Two-sided bounds on the three lowest Pᵉ levels of charges −2/3, −1, +2 with masses 6, 1, ∞

Particles 1, 2 and 3 have charges −2/3, −1, +2 and masses 6, 1, ∞, and move in continuous space. With ħ = 1,
H = p₁²/12 + p₂²/2 − 4/(3r₁) − 2/r₂ + 2/(3r₁₂),
where r₁ and r₂ are measured from particle 3.
The Pᵉ sector has L = 1 and even parity. It has no s orbitals, so its continuum starts at E∞ = −4/3, the 2p energy of the pair (1, 3). Enclose its lowest levels E₁ ≤ E₂ ≤ E₃, relative to the binding energies Bₖ = E∞ − Eₖ.

Bounds and the final ranges are rounded outwards (lower ends down, upper ends up). Gaps, shortfalls and percentages in the text come from the printed numbers, unless stated otherwise.

Dropping the repulsion. Removing the positive term 2/(3r₁₂) lowers every level and leaves the hydrogenic energies −16/(3n₁²) − 2/n₂², of which those with both particles above 2p lie in the continuum. So E₁ ≥ −1.8334 (2p2p), E₂ ≥ −1.5556 (2p3p), E₃ ≥ −1.4584 (2p4p) and E₄ ≥ −1.4134 (2p5p). Particle 1's orbital is named first, and the two are coupled to L = 1. The radial functions begin 2p ∝ r₁ exp(−4r₁), 2p ∝ r₂ exp(−r₂), 3p ∝ r₂(1 − (1/3)r₂) exp(−(2/3)r₂), 4p ∝ r₂(1 − 0.5r₂ + 0.05r₂²) exp(−0.5r₂) and 5p ∝ r₂(1 − 0.6r₂ + 0.096r₂² − 0.00427r₂³) exp(−0.4r₂).

Bazley's projection. Part of the repulsion can be put back: summed over the lowest j of these states, Cauchy–Schwarz gives 1/r₁₂ ≥ Σ |m⟩(D⁻¹)ₘₙ⟨n| with Dₘₙ = ⟨m|r₁₂|n⟩. For 2p2p, 2p3p, 2p4p and 2p5p,
D ≈ [2.59, −0.863, −0.358, −0.215; −0.863, 6.29, −1.87, −0.763; −0.358, −1.87, 11.5, −3.18; −0.215, −0.763, −3.18, 18.3],
(2/3)D⁻¹ ≈ [0.275, 0.0441, 0.0180, 0.00820; 0.0441, 0.120, 0.0236, 0.00963; 0.0180, 0.0236, 0.0659, 0.0126; 0.00820, 0.00963, 0.0126, 0.0391],
whose diagonal keeps 87%, 84%, 81% and 75% of their mean repulsions 0.316, 0.143, 0.0813 and 0.0523. Adding such a matrix, unrounded, to the j energies and diagonalizing gives the bounds below, for some of the j tried. States left out keep their energies, and are named in brackets where they set a bound.
j | up to | E₁ ≥ | E₂ ≥ | E₃ ≥ | E₄ ≥
1 | 2p2p | −1.5760 | −1.5556 (2p3p) | −1.4584 (2p4p) | −1.4134 (2p5p)
2 | 2p3p | −1.5743 | −1.4584 (2p4p) | −1.4340 | −1.4134 (2p5p)
3 | 2p4p | −1.5734 | −1.4384 | −1.4134 (2p5p) | −1.3889 (2p6p)
4 | 2p5p | −1.5730 | −1.4383 | −1.3916 | −1.3889 (2p6p)
5 | 2p6p | −1.5728 | −1.4382 | −1.3916 | −1.3742 (2p7p)
6 | 2p7p | −1.5727 | −1.4381 | −1.3916 | −1.3703
13 | 2p14p | −1.5724 | −1.4379 | −1.3916 | −1.3703

Temple and Lehmann. Take the bound on E₄ as ρ = −1.3703. No level lies between E₃ and ρ, so (H − E₃)(H + 1.3703) ≥ 0. Any ψ with ⟨H⟩ < −1.3703 and variance σ² then gives E₃ ≥ ⟨H⟩ − σ²/(−1.3703 − ⟨H⟩). Temple's bound uses the third Rayleigh–Ritz function, and Lehmann's the function that maximizes the right-hand side, among
ψ = AP(Ω) exp(−4r₁ − 0.43r₂) + AP(Ω − 1) exp(−4.6r₁ − 4.6r₂),
where wⱼ = xⱼ + iyⱼ, A = w₁z₂ − z₁w₂, and each P(n) is any polynomial of degree n in r₁, r₂, r₁₂ (absent for n < 0). For φ = A exp(−4r₁ − 0.43r₂), with θᵢ the angle at particle i,
Hφ/φ ≈ −1.4258 − 1.14/r₂ + 2/(3r₁₂),
[H, r₁₂]φ/φ ≈ −7/(3r₁₂) + (2/3) cos θ₁ + 0.43 cos θ₂,
so a factor 1 + (2/7)r₁₂ cancels φ's pole at r₁₂ = 0. The table gives the Ritz upper bound, that function's variance, the two lower bounds, and the gap from Lehmann to Ritz.
Ω | terms | Ritz | σ² | Temple | Lehmann | gap/B₃ | seconds
1 | 5 | −0.529 | 0.275 | – | – | – | 0.01
2 | 14 | −1.378 | 0.00676 | −2.26 | −1.438 | 1.1 | 0.02
3 | 30 | −1.3885 | 0.00142 | −1.467 | −1.3969 | 0.15 | 0.03
4 | 55 | −1.38962 | 2.12e-4 | −1.401 | −1.39054 | 0.016 | 0.09
5 | 91 | −1.38971 | 2.81e-5 | −1.3912 | −1.38988 | 0.0030 | 0.2
6 | 140 | −1.389717 | 3.69e-6 | −1.38991 | −1.389743 | 4.6e-4 | 0.6
7 | 204 | −1.3897175 | 5.336e-7 | −1.389745 | −1.3897215 | 7.1e-5 | 2
8 | 285 | −1.38971754 | 7.92e-8 | −1.3897217 | −1.38971811 | 1.0e-5 | 4
Up to Ω = 1 the Ritz value exceeds −1.3703, so no lower bound is given. Interval arithmetic certifies −1.38971811 ≤ E₃ ≤ −1.38971754, and the upper bound gives the scale B₃ ≈ 0.05638.

A certificate of 10 terms:
ψ = (1 − 0.303r₂ + 0.106r₁₂ − 0.00553r₁r₂ − 0.0303r₂r₁₂ + 0.0054r₁r₁₂ + 0.00306r₂³ + 0.000902r₂r₁₂²) A exp(−4r₁ − 0.43r₂) + (0.454r₁ + 1.73r₂r₁₂) A exp(−4.6r₁ − 4.6r₂)
has ⟨H⟩ ≈ −1.38828 and σ² ≈ 1.72e-4. Subtracting 1.72e-4/0.01798 gives E₃ ≥ −1.3979, which is 0.15 B₃ short of the upper bound. Refitting without each term in turn, with unrounded coefficients, multiplies the shortfall by 4.2, 4.4, 3.1, 1.0, 3.6, 1.0, 5.9, 2.4, 1.4, 1.5. With so few terms the bound is still weaker than Bazley's −1.3916.

Uncertified moments of three trial functions for E₃, where a cusp is the mean logarithmic slope of ψ/A at contact:
function | Ritz, Ω = 2 | Lehmann, Ω = 2 (mostly level 2) | Ritz, Ω = 8
⟨r₁⟩ | 0.6251 | 0.6254 | 0.6255
⟨r₂⟩ | 11.56 | 10.69 | 16.99
⟨r₁₂⟩ | 11.59 | 10.71 | 17.01
⟨1/r₁₂⟩ | 0.1565 | 0.1156 | 0.08357
cusp in r₁ (Kato's value: −4) | −3.999 | −4.001 | −4.000
cusp in r₂ (Kato's value: −1) | −3.960 | −0.8911 | −1.120
cusp in r₁₂ (Kato's value: 2/7) | 0.161 | 0.153 | 0.287

Level 2. The lower bound on E₃, rounded down, now serves as ρ = −1.3898, with
ψ = AP(Ω) exp(−4r₁ − 0.58r₂) + AP(Ω − 1) exp(−4.6r₁ − 4.6r₂). Its first term has Hφ/φ ≈ −1.5015 − 0.84/r₂ + 2/(3r₁₂).
Ω | terms | Ritz | σ² | Temple | Lehmann | gap/B₂ | seconds
1 | 5 | −1.419 | 0.00658 | −1.65 | −1.57 | 1.5 | 0.02
2 | 14 | −1.4328 | 0.00182 | −1.476 | −1.4409 | 0.080 | 0.03
3 | 30 | −1.43401 | 2.27e-4 | −1.4392 | −1.43478 | 0.0076 | 0.07
4 | 55 | −1.43408 | 2.88e-5 | −1.43474 | −1.43420 | 0.0012 | 0.2
5 | 91 | −1.4340853 | 3.23e-6 | −1.434159 | −1.434101 | 1.6e-4 | 0.4
6 | 140 | −1.4340855 | 4.50e-7 | −1.434096 | −1.4340877 | 2.2e-5 | 0.8
7 | 204 | −1.43408557 | 5.59e-8 | −1.4340869 | −1.43408586 | 2.9e-6 | 2
8 | 285 | −1.434085578 | 6.99e-9 | −1.43408574 | −1.434085614 | 3.6e-7 | 5
At Ω = 2, by the unrounded values, Lehmann gives up about 5.4e-4 in ⟨H⟩ to cut σ² from 0.00182 to 3.65e-4. So −1.434085614 ≤ E₂ ≤ −1.434085578, and the upper bound gives the scale B₂ ≈ 0.1008.

A certificate of 9 terms:
ψ = (1 − 0.34r₂ + 0.17r₁₂ + 0.056r₂² − 0.054r₂r₁₂ − 0.0056r₂³ + 0.0018r₂r₁₂²) A exp(−4r₁ − 0.58r₂) + (−r₂² + 0.72r₂r₁₂) A exp(−4.6r₁ − 4.6r₂)
has ⟨H⟩ ≈ −1.43402 and σ² ≈ 7.33e-5. Subtracting 7.33e-5/0.04422 gives E₂ ≥ −1.4357, which is 0.016 B₂ short of the upper bound. Refitted without each term in turn, the shortfall grows by factors of 22, 8.9, 5.2, 2.9, 3.2, 5.1, 1.9, 1.2, 1.2.

What mattered for E₂. With the space at Ω = 5 restricted in one way at a time, the unrounded bounds lie this far from the unrounded Ritz value at Ω = 8, in units of B₂:
restriction | terms | Ritz above | Lehmann below
full space | 91 | 2.3e-6 | 1.4e-4
without exp(−4.6r₁ − 4.6r₂) | 56 | 1.5e-5 | 0.0013
no r₁₂ in P | 36 | 0.0022 | 0.038
even powers of r₁₂ in P | 56 | 1.7e-4 | 0.017
P linear in r₁₂ | 61 | 7.6e-6 | 0.0010
P quadratic in r₁₂ | 77 | 2.3e-6 | 1.5e-4
exact cusps for each exponential | 59 | 2.6e-5 | 0.0016

Level 1. The lower bound on E₂, rounded down, now serves as ρ = −1.435, with
ψ = AP(Ω) exp(−4r₁ − r₂) + AP(Ω − 1) exp(−6.8r₁ − 6.8r₂). Its first term has Hφ/φ ≈ −11/6 + 2/(3r₁₂).
Ω | terms | Ritz | σ² | Temple | Lehmann | gap/B₁ | seconds
0 | 1 | −1.517 | 0.0293 | −1.88 | −1.88 | 1.6 | 0.02
1 | 5 | −1.557 | 0.00711 | −1.616 | −1.574 | 0.074 | 0.02
2 | 14 | −1.56205 | 0.00135 | −1.573 | −1.56293 | 0.0038 | 0.03
3 | 30 | −1.562450 | 2.07e-4 | −1.5641 | −1.562547 | 4.2e-4 | 0.07
4 | 55 | −1.5624836 | 1.59e-5 | −1.56261 | −1.5624934 | 4.3e-5 | 0.2
6 | 140 | −1.562485498 | 1.23e-7 | −1.56248647 | −1.56248571 | 9.2e-7 | 1
8 | 285 | −1.5624855043 | 1.91e-9 | −1.562485520 | −1.5624855078 | 1.5e-8 | 5
At Ω = 2, by the unrounded values, Lehmann gives up about 6.3e-4 in ⟨H⟩ to cut σ² from 0.00135 to 1.89e-4. So −1.5624855078 ≤ E₁ ≤ −1.5624855043, and the upper bound gives the scale B₁ ≈ 0.2292.

A certificate of 8 terms:
ψ = (1 + 0.071r₂ + 0.2r₁₂ + 0.059r₂² − 0.084r₁r₂ + 0.085r₁r₁₂ − 0.016r₁₂² + 0.0072r₂³) A exp(−4r₁ − r₂)
has ⟨H⟩ ≈ −1.562226 and σ² ≈ 7.38e-5. Subtracting 7.38e-5/0.127226 gives E₁ ≥ −1.56281, which is 0.0014 B₁ short of the upper bound. Refitted without each term in turn, the shortfall grows by factors of 140, 1.7, 10, 3.2, 2.6, 2.7, 2.7, 1.9.

Where the slack in E₁ is. By quadrature, each range of the larger distance holds these shares of the Ritz function's probability and variance:
max(r₁, r₂) | probability at Ω = 4 | σ² at Ω = 2 | σ² at Ω = 4
below 0.2 | < 0.1% | 17.5% | 30.9%
0.2 to 1 | 1.3% | 66.7% | 54.4%
1 to 4 | 63.3% | 10.6% | 10.8%
4 to 9 | 34.8% | 4.4% | 2.4%
above 9 | 0.6% | 0.8% | 1.5%

Bazley's slack. At j = 13, with an eigenvector of about 0.950 2p2p − 0.303 2p3p − 0.061 2p4p − 0.029 2p5p + …, the bound E₁ ≥ −1.5724 falls short of the best upper bound by 0.043 B₁. By the unrounded bounds, adding the single state 3p3p recovers 0.038% of the shortfall, 3d3d 4.0%, 3p4p 0.0073%, 3d4d 0.46%, 4p3p 0.0046% and 4d3d 0.54%. These gains needn't add, and these states together recover 5.9%.

What follows. Far out, particle 2 feels −4/(3r), so B = 8/(9ν²) defines an effective quantum number ν. The last 3 columns show how far each lower bound falls short of the best upper one, divided by that level's scale.
k | Bₖ | ν | no repulsion | Bazley | Lehmann
1 | 0.2291521709 to 0.2291521745 | 1.969 to 1.970 | 1.2 | 0.043 | 1.5e-8
2 | 0.100752244 to 0.100752281 | 2.970 to 2.971 | 1.2 | 0.038 | 3.6e-7
3 | 0.05638420 to 0.05638478 | 3.970 to 3.971 | 1.2 | 0.033 | 1.0e-5